Closing an energy window from both sides: 6 electrons in 6 orbitals of the cation [SiH3][OH+]Cl with its Si–O bond stretched to 2.50 Å

The cation ClH₄OSi⁺ (SMILES [SiH3][OH+]Cl), with its Si–O bond stretched from 1.91 to 2.50 Å. Bond lengths in Å: Si–H5 1.45; Si–H6 1.46. We keep 6 electrons in 6 localized RHF/cc-pVDZ orbitals, and freeze the other 36. Filled in the mean field: 1 = sp(O), 2 = σ(Si–H5), 3 = σ(Si–H6). Empty: 4 = p(Si), 5 = σ*(Si–H6), 6 = σ*(Si–H5).

H = Σ h_pq E_pq + ½ Σ (pq|rs)(E_pq E_rs − δ_qr E_ps), where E_pq = a_p†a_q + b_p†b_q, and a and b annihilate up and down electrons. Our bounds are for this finite model, defined by these rounded integrals, with h_pq = h_qp, (pq|rs) = (qp|rs) = (rs|pq) and all others zero. Repulsion integrals under 8 were replaced by their mean field. All energies are in millihartree.
h11 = −2835, h22 = −2387, h33 = −2362, h44 = −1981, h55 = −1718, h66 = −1731, h12 = −18, h13 = −18, h14 = 39, h15 = 14, h16 = 4, h23 = −73, h24 = −55, h25 = −52, h26 = −54, h34 = −49, h35 = −58, h36 = −52, h45 = −53, h46 = −75, h56 = −94
(11|11) = 865, (11|22) = 212, (11|33) = 201, (11|44) = 300, (11|55) = 211, (11|66) = 217, (22|22) = 598, (22|33) = 275, (22|44) = 329, (22|55) = 295, (22|66) = 505, (33|33) = 597, (33|44) = 329, (33|55) = 503, (33|66) = 294, (44|44) = 373, (44|55) = 323, (44|66) = 323, (55|55) = 474, (55|66) = 302, (66|66) = 477
(14|14) = 33, (24|24) = 25, (25|25) = 18, (26|26) = 116, (34|34) = 25, (35|35) = 116, (36|36) = 18, (45|45) = 23, (46|46) = 23, (56|56) = 20
(11|14) = −117, (11|15) = −14, (11|16) = −26, (11|24) = 28, (11|26) = 20, (11|34) = 24, (11|35) = 22, (11|45) = 24, (11|46) = 31, (22|12) = −8, (22|14) = 20, (22|16) = 11, (22|25) = −11, (22|26) = −76, (22|35) = 45, (22|36) = 37, (22|45) = −8, (22|56) = 20, (33|14) = 19, (33|25) = 37, (33|26) = 45, (33|35) = −76, (33|36) = −11, (33|56) = 21, (44|14) = 12, (44|23) = 11, (44|26) = 43, (44|35) = 43, (55|14) = 18, (55|25) = 25, (55|26) = 40, (55|35) = −73, (55|36) = −8, (55|56) = 13, (66|14) = 19, (66|16) = 10, (66|25) = −8, (66|26) = −74, (66|35) = 40, (66|36) = 25, (66|56) = 12
(23|26) = 12, (23|35) = 11, (24|34) = 12, (24|45) = 10, (24|46) = 21, (25|26) = 11, (25|56) = 13, (26|35) = 8, (34|45) = 21, (34|46) = 10, (35|36) = 12, (36|56) = 13, (45|46) = 8

We want a narrow window on the energy E of the lowest singlet. Is the lower bound or the trial state more at fault? The variational 2-RDM (two-electron reduced density matrix) lower bound, or bootstrap, is a semidefinite program. Its unknowns are the one- and two-body moments (expectation values), and it minimizes ⟨H⟩ under conditions that the true state meets. The moments that it finds, the minimizer, need not be those of any state. They can be taken real, and averaged over spin rotations. We start with the sum rules ⟨N⟩ = 6, ⟨E_pq N⟩ = 6⟨E_pq⟩ and ⟨S²⟩ = 0, and with ⟨O†O⟩ ≥ 0 for every O that removes two electrons (the P condition), adds two (Q) or moves one (G). At each step we try further conditions, going on to larger ones, up to a limit, if none gains much. We shortlist them by their results, and from that list keep the cheapest that gains at least half as much as the best. We then try some larger trial states, and take the smallest that would gain more than that condition did. As if full CI were out of reach, we allow at most 148 coefficients.

For orbital 1, say, α1 = a1†a1, β1 = b1†b1, α1′ = 1 − α1, n1 = E11, m1 = 2 − n1, and d1 projects on double occupation. A configuration lists the number of electrons in each orbital. The upper bound comes from a cheap configuration-interaction (CI) trial state, here CI in the configurations 222000, 220020, 202002, 220200 and 202200, at −10378.146. Its main configurations, with their weights rounded down, are 222000 98.2%, 220020 0.81%, 202002 0.80%, 220200 0.04%, 202200 0.04%. We start from the minimizer's likeliest configuration, and add others, now and later, in order of their gains in perturbation theory. Numbers are computed in floating point unless they are called proved. Proved bounds are rounded outwards. Unproved energies and gains can be off by 1 in their last digit, as we round them so that they add up. Working uses the printed numbers, an expectation value given without working uses the unrounded moments, and a 0 may be a small number rounded.

Step 1. P, Q and G give −10381.816, which leaves a gap of 3.670. We show a few of the moments, rounded, in units of 10⁻⁴. We mostly pick ones that differ a lot from the trial state's, or that a test below depends on.
moment | meaning | trial state | minimizer
m2m3 | holes in σ(Si–H5) times holes in σ(Si–H6) | 0 | 150
m2n5 | holes in σ(Si–H5) times electrons in σ*(Si–H6) | 0 | 110
m3n6 | holes in σ(Si–H6) times electrons in σ*(Si–H5) | 0 | 110
n5n6 | electrons in σ*(Si–H6) times electrons in σ*(Si–H5) | 0 | 73
E32² | a pair from σ(Si–H5) to σ(Si–H6) | 9 | 83
E41² | a pair from sp(O) to p(Si) | 0 | −394
E42E43 | electrons from σ(Si–H5) to p(Si) and from σ(Si–H6) to p(Si) | 0 | −454
Against the trial state, the minimizer changes the terms of H that move no electrons by +5.58. Among the others, it saves most on moving a pair from sp(O) to p(Si) (−1.30), then two electrons from σ(Si–H5) and σ(Si–H6) to p(Si) (−1.09), then a pair from σ(Si–H6) to σ*(Si–H6) (−1.01).
With K = n4 + n5 + n6 electrons excited, ⟨K(K − 1)⟩/⟨K⟩ would be 1 for double excitations alone. It is 1.00 in the trial state and 1.71 in the minimizer, whose excitations come in larger bunches.

Erdahl's T1 condition is ⟨O†O + OO†⟩ ≥ 0 for any sum O of products of three annihilators. The three-body terms cancel. T2 is like T1, but for products of a creator followed by two annihilators. The negative eigenvalues of the whole T1 matrix, over spin orbitals, add up to −287 in those units, with most weight on products of the orbitals 256 (9%), 334 (9%), 356 (9%) and 235 (9%). Those of T2 add up to −1631, led by 3†26 (6%), 2†35 (6%), 5†34 (5%) and 6†24 (5%).

To find the numbered tests, we scan thousands of simple inequalities at the minimizer, and pick a few that it breaks, favouring short ones with a large estimated gain.

(1) This tests the amplitude for moving a pair from σ(Si–H5) to σ(Si–H6) with the T2 operators u = b3†a2a6, v = b2†a3a6 and w = b3†a2a3, writing (u,v) for ⟨u†v + vu†⟩.
(u,u) = ⟨α2β3′α6 + α2′β3α6′⟩ = ⟨α2′ − α2′β3′ − α2′α6 + β3′α6⟩ = 106 − 39 − 93 + 27 = 1
(v,v) = ⟨β2′α3α6 + β2α3′α6′⟩ = ⟨α3′ − β2′α3′ + β2′α6 − α3′α6⟩ = 108 − 39 + 93 − 28 = 134
(w,w) = ⟨α2α3β3′ + α2′α3′β3⟩ = ⟨β3′ + α2′α3′ − α2′β3′ − α3′β3′⟩ = 108 + 36 − 39 − 103 = 2
(u,v) = ⟨−a3†b3†b2a2⟩ = −42
(u,w) = ⟨−a6†a3α2′ + a6†a3β3′⟩ = −3 + (−2) = −5
(v,w) = ⟨a6†b3†b2a2⟩ = 5
For O = 4u + v + w, (O,O) = 16(1) + 134 + 2 + 8(−42) + 8(−5) + 2(5) = −214, which is impossible. The trial state gives 203. Mixing in 214/417 ≈ 51% of the trial state would repair it, so alone it can close at most that much of the gap.

T2′ extends T2 by letting each of its two squares add its own single annihilators, on any of the same orbitals, to O. Braces limit O to some orbitals. We can ask that a few orbitals have a positive reduced density matrix, with only the electron numbers and spins that the other orbitals can complete. Its higher moments are new unknowns, shared with any other condition on those orbitals.
A condition's cost is its number of Lagrange multipliers: one for an equation or inequality, and r(r + 1)/2 for each spin block with r rows, which makes 2034 for P, Q and G. Its least eigenvalue is that of its matrix at the current minimizer, in the moments' units, with a row for each distinct product of operators. Its gain is the rise in the bound when we add it and solve again. A density matrix has a row for each allowed state. Higher moments are chosen to make the least eigenvalue as large as possible, even where kept conditions share them.
To search for good orbitals for a type of condition, we estimate the gains of many choices, solve with up to three of the most promising, and list the best. Other candidates may just take the orbitals of a numbered test. In all we solve with 11 conditions, and list 5.
condition | cost | least eigenvalue | gain
(1) alone | 1 | – | 0.160
(1) with any coefficients | 6 | −12 | 0.163
T2′ on {2,3} | 81 | −3.4 | 0.063
density matrix of {2,3,6} | 105 | −2.4 | 0.504
T1 on {2,3,5,6} | 220 | −18 | 0.443
We keep the density matrix of {2,3,6}, and the gap falls to 3.166.

We can also lower the upper bound. The trial state has 5 coefficients, one for each spin-adapted configuration, and we try some with more.
trial state | coefficients | fall in energy
the same CI with 022200 and 220011 added | 7 | 0.880
the same CI with 022200, 220011, 202011, 211200, 200022, 202020, 220002 and 211011 added | 14 | 2.010
CISD (up to two electrons moved from 222000) | 55 | 2.110
CI with at most two singly occupied orbitals | 110 | 2.302
We move to the same CI with 022200 and 220011 added, at −10379.026, and the gap falls to 2.286.

Step 2. The unit is now 10⁻⁵.
moment | meaning | trial state | minimizer
m2m3 | holes in σ(Si–H5) times holes in σ(Si–H6) | 0 | 485
m2n5 | holes in σ(Si–H5) times electrons in σ*(Si–H6) | 0 | 454
m3n5 | holes in σ(Si–H6) times electrons in σ*(Si–H6) | 3359 | 3721
E65n6 | an electron from σ*(Si–H6) to σ*(Si–H5), times electrons in σ*(Si–H5) | 0 | 283
E42E43 | electrons from σ(Si–H5) to p(Si) and from σ(Si–H6) to p(Si) | 0 | −3303
⟨K(K − 1)⟩/⟨K⟩ is 1.30, against 1.00 in the trial state.

The negative eigenvalues of T1 add up to −1797, led by 235 (16%), 236 (10%), 146 (9%) and 345 (7%). Those of T2 add up to −8331, led by 2†35 (5%), 6†35 (5%), 3†26 (3%) and 5†34 (3%).

(2) This tests the amplitude for moving a pair from σ*(Si–H6) to σ*(Si–H5) with the T2 operators u = b6†a3a5, v = b6†a3a6 and w = b5†a3a6.
(u,u) = ⟨α3α5β6′ + α3′α5′β6⟩ = ⟨α5 − α3′α5 + α3′β6 − α5β6⟩ = 951 − 930 + 76 − 74 = 23
(v,v) = ⟨α3α6β6′ + α3′α6′β6⟩ = ⟨α6 − α3′α6 + α3′β6 − α6β6⟩ = 931 − 83 + 76 − 895 = 29
(w,w) = ⟨α3β5′α6 + α3′β5α6′⟩ = ⟨α6 + α3′β5 − α3′α6 − β5α6⟩ = 931 + 930 − 83 − 74 = 1704
(u,v) = ⟨a6†a5 − a6†a5α3′ − a6†a5β6⟩ = 261 − 161 − 141 = −41
(u,w) = ⟨−a6†b6†b5a5⟩ = −254
(v,w) = ⟨b6†b5α3′ − b6†b5α6⟩ = 171 − 141 = 30
For O = 7u + 4v + w, (O,O) = 49(23) + 16(29) + 1704 + 56(−41) + 14(−254) + 8(30) = −2317, which is impossible. The trial state gives 2673. So alone it can close at most 2317/4990 ≈ 46% of the gap.

Three sets in braces give the orbitals for each of O's three factors.
We solve with 11 conditions, and list 7.
condition | cost | least eigenvalue | gain
(2) alone | 1 | – | 0.045
density matrix of {2,3,5} | 105 | −5.9 | 0.188
T1 on {2,3,5,6} | 220 | −93 | 0.191
density matrices of {1,5,6}, {2,3,5}, {2,5,6} and {3,5,6} | 420 | −6.3 | 0.407
T2 on {3,5,6} | 423 | −62 | 0.095
T2′ on {2,5,6} | 606 | −59 | 0.126
T1 on {3,4,6}{2,3,4,5}{2,3,5,6} | 796 | −109 | 0.538
We keep the density matrices of {1,5,6}, {2,3,5}, {2,5,6} and {3,5,6}, and the gap falls to 1.879.

trial state | coefficients | fall in energy
CI with no singly occupied orbital (DOCI) | 20 | 0.095
CI with a fixed number of electrons in each group of orbitals (2 in {1,4}, 2 in {2,6}, 2 in {3,5}) | 37 | −1.018
CISD (up to two electrons moved from 222000) | 55 | 1.230
multireference CISD (up to two electrons moved from 222000 or 220020) | 85 | 1.473
We move to CISD (up to two electrons moved from 222000), at −10380.256, and the gap falls to 0.649.

Step 3.
moment | meaning | trial state | minimizer
d6 | σ*(Si–H5) doubly occupied | 848 | 892
m2m3 | holes in σ(Si–H5) times holes in σ(Si–H6) | 60 | 334
n4n6 | electrons in p(Si) times electrons in σ*(Si–H5) | 0 | 232
E53² | a pair from σ(Si–H6) to σ*(Si–H6) | −18109 | −18597
E62E35 | electrons from σ(Si–H5) to σ*(Si–H5) and from σ*(Si–H6) to σ(Si–H6) | 237 | 455
Against the trial state, the minimizer changes the terms of H that move no electrons by +1.66. Among the others, it saves most on moving a pair from σ(Si–H6) to σ*(Si–H6) (−0.57), then a pair from σ(Si–H5) to σ*(Si–H5) (−0.56), then two electrons from σ(Si–H5) and σ(Si–H6) to σ*(Si–H6) and σ*(Si–H5) (−0.19).
⟨K(K − 1)⟩/⟨K⟩ is 1.21, against 1.00 in the trial state.

The negative eigenvalues of T1 add up to −1117, led by 234 (9%), 345 (9%), 156 (9%) and 126 (7%). Those of T2 add up to −5236, led by 6†34 (5%), 5†24 (4%), 4†56 (4%) and 3†26 (3%).

(3) This tests the amplitude for moving two electrons from σ(Si–H5) and σ*(Si–H6) to σ(Si–H6) and σ*(Si–H5) with the T2 operators u = b6†a5a6, v = b3†a2a6 and w = b2†a3a6.
(u,u) = ⟨α5α6β6′ + α5′α6′β6⟩ = ⟨β6 + α5α6 − α5β6 − α6β6⟩ = 934 + 13 − 47 − 892 = 8
(v,v) = ⟨α2β3′α6 + α2′β3α6′⟩ = ⟨α2′ − α2′β3′ − α2′α6 + β3′α6⟩ = 1004 − 95 − 906 + 63 = 66
(w,w) = ⟨β2′α3α6 + β2α3′α6′⟩ = ⟨α3′ − β2′α3′ + β2′α6 − α3′α6⟩ = 1018 − 95 + 904 − 69 = 1758
(u,v) = ⟨−a2†b6†b3a5⟩ = 8
(u,w) = ⟨−a3†b6†b2a5⟩ = −173
(v,w) = ⟨−a3†b3†b2a2⟩ = −260
For O = 7u + 3v + w, (O,O) = 49(8) + 9(66) + 1758 + 42(8) + 14(−173) + 6(−260) = −902, which is impossible. The trial state gives 495.

We solve with 10 conditions, and list 5.
condition | cost | least eigenvalue | gain
(3) with any coefficients | 6 | −17 | 0.040
T1 on {2,3,4}{2,3,5,6}{2,4,5,6} | 796 | −73 | 0.148
T1 on {3,4,6}{2,3,4,5}{2,3,5,6} | 796 | −72 | 0.186
density matrix of {2,3,5,6} | 860 | −1.8 | 0.241
T1 on {2,3,4,5,6} | 875 | −75 | 0.203
We keep T1 on {3,4,6}{2,3,4,5}{2,3,5,6}, and the gap falls to 0.463.

trial state | coefficients | fall in energy
the same CI with 200022, 210210 and 201201 added | 58 | 0.224
the same CI with 200022, 210210, 201201, 200202, 200220, 210012, 020220 and 002202 added | 63 | 0.270
CI with at most two singly occupied orbitals | 110 | 0.192
CISDT (up to three electrons moved from 222000) | 120 | 0.072
We move to the same CI with 200022, 210210 and 201201 added, at −10380.480, and the gap falls to 0.239.

We stop here, as the gap is under 0.3.

These three additions cost 1321. Leaving out each addition in turn would lose 0.017, 0.055 and 0.186. For comparison, with the last trial state, P, Q and G would leave 0.249 with all of T1 at a cost of 2695, or 0.076 with all of T2′ at a cost of 30201.

For the conditions that we kept, the Lagrange multipliers write H as a constant plus terms with nonnegative expectation values (a sum-of-squares certificate, too long to print). Rounding them and the trial state, checking in exact arithmetic and rounding the result outwards proves −10380.720 ≤ E ≤ −10380.479.
Evaluating the certificate in the trial state shows where the remaining gap is, rounded so as to add up: 0.024 in P, 0.027 in Q, 0.060 in G, 0.019 in the density matrix of {2,3,6}, 0.034 in the density matrices of {1,5,6}, {2,3,5}, {2,5,6} and {3,5,6} and 0.075 in T1 on {3,4,6}{2,3,4,5}{2,3,5,6}. Full CI, which is affordable here, gives −10380.552, so 0.072 of the gap is the trial state's own error.